Ground-state energy of a 4:1:2 mixture of point ions with Z = 1, 4 and 8 in 3 dimensions

Classical point ions of the species P, Q and R, with charges Z = 1, 4 and 8, fill space in the proportions 4:1:2. The pair energy is Z_i Z_j/r. A rigid background of charge density −1 neutralizes them, so a formula unit takes the volume 24. Bound E₀, the infimum of the energy per formula unit P₄QR₂ over all periodic arrangements, with any cell.

Bounds are rounded outwards (lower ones down, upper ones up). Gaps and other differences come from the printed bounds.

Spread each charge over a ball of radius a. That can only lower the repulsions, and the smeared system's field energy is nonnegative. Undoing the self-energy and the change in the background's attraction leaves −3Z²/(5a) − 2πZa²/5 per particle (Onsager, Lieb and Narnhofer). With one radius for all, the best volume is ΣZ²/ΣZ = 148/24, so a = 1.138 and E₀ ≥ −117.09 (bounds use the unrounded a). It's better to let each cover just the background that it neutralizes, which gives −0.9Z²/a:
species | a | bound per particle | number
P | 0.62035 | −1.450793 | 4
Q | 0.98475 | −14.623075 | 1
R | 1.2407 | −46.425369 | 2
The sum is E₀ ≥ −113.277.

Neutral crystals can coexist as thick slabs, and their energies add. The table gives Ewald energies per particle. It has the pure crystals and the best compounds tried (overall or for this composition), whose free parameters are tuned within a range.
formula | structure type | if unmixed | change | value, at most
P | bcc | – | – | −1.44423
Q | bcc | – | – | −14.55693
R | bcc | – | – | −46.21538
PR | rock salt | −23.82981 | −0.054 | −23.88391
PR | NiAs (c/a = 1.63) | −23.82981 | −0.052 | −23.88212
P₂Q | AlB₂ (c/a = 1.06) | −5.81513 | −0.014 | −5.82866
P₂R | AlB₂ (c/a = 0.98) | −16.36795 | −0.040 | −16.40793
Q₂R | MgCu₂ | −25.10975 | −0.053 | −25.16243
P₅Q | CaCu₅ (c/a = 0.72) | −3.62968 | −0.0042 | −3.63390
P₁₃Q | NaZn₁₃ | −2.38085 | −0.0048 | −2.38563
The lowest combination with the right composition is (1/3) P₂Q + (5/3) P₂R + (1/3) Q₂R, with E ≤ −113.030. Here P₂Q is P6/mmm with a = 1.870 and c/a = 1.059, Q at (0, 0, 0), P at (1/3, 2/3, 1/2). Here P₂R is P6/mmm with a = 2.272 and c/a = 0.984, R at (0, 0, 0), P at (1/3, 2/3, 1/2). Here Q₂R is Fd-3m (origin choice 1) with a = 5.040, R at (0, 0, 0), Q at (5/8, 5/8, 5/8). This state is 0.247 above the better smearing bound. Overlaps account (from unrounded values) for 0.3% (P–P), 0.8% (P–Q), 4.0% (P–R), 1.7% (Q–Q), 1.0% (Q–R) and 17.7% (R–R), and field energy for the rest.

More generally, replace each pair energy by a smooth h_ij(r) that is no larger. If the matrix of Fourier transforms ĥ_ij(k) is positive semidefinite, the sum of h over all pairs and self-pairs is a sum of squares over k, so keeping k = 0 alone gives E₀ ≥ [Σ n_i n_j ∫(h_ij − v_ij)/24 − Σ n_i h_ii(0)]/2, where n = 4, 1, 2 and v_ij is the true pair energy. A semidefinite program takes h_ij as a Gaussian-smoothed pair energy plus a polynomial in r² times a Gaussian, and interval arithmetic verifies it. Its dual is the relaxed optimum, a set of neighbour shells (uncertified, and counted only above 0.02 neighbours) that no crystal need have. The uniform balls aren't among these functions, which is why a low degree can do worse. The table has the nearest shell of the pairs with R. Gaps are relative to the size of the upper bound.
method | R around P | R around Q | R around R | lower bound | gap | seconds (per Gaussian width)
one radius | – | – | – | −117.09 | 3.6% | –
own radii | – | – | – | −113.277 | 0.22% | –
degree 3 | 3.63 at 1.78 | 1.11 at 2.16 | 14.7 at 2.40 | −113.791 | 0.67% | 1.7
degree 7 | 5.11 at 1.73 | 0.45 at 2.08 | 10.2 at 2.32 | −113.200 | 0.15% | 2.7
degree 15 | 4.94 at 1.72 | 6.14 at 2.07 | 7.81 at 2.32 | −113.145 | 0.10% | 4.7
degree 25 | 4.86 at 1.72 | 7.35 at 2.07 | 7.38 at 2.32 | −113.143 | 0.10% | 11
So −113.143 ≤ E₀ ≤ −113.030. For comparison, P₂Q has 3 P around P at 1.08, 6 Q around P at 1.47 and 6 Q around Q at 1.87; P₂R has 3 P around P at 1.31, 6 R around P at 1.72 and 2 R around R at 2.24; Q₂R has 6 Q around Q at 1.78, 6 R around Q at 2.09 and 4 R around R at 2.18.

Do the species mix? For one species with Z = 1 at density 1, the same method proves an energy ε of at least −1.44811 per particle. By scaling, a fully separated state, whatever its crystals, has E ≥ Σ n Z^(5/3) ε ≥ −113.068, and the pure crystals above give E ≤ −112.764. No trial state here is below −113.068, so the bounds only show that mixing saves at most 0.379 per formula unit.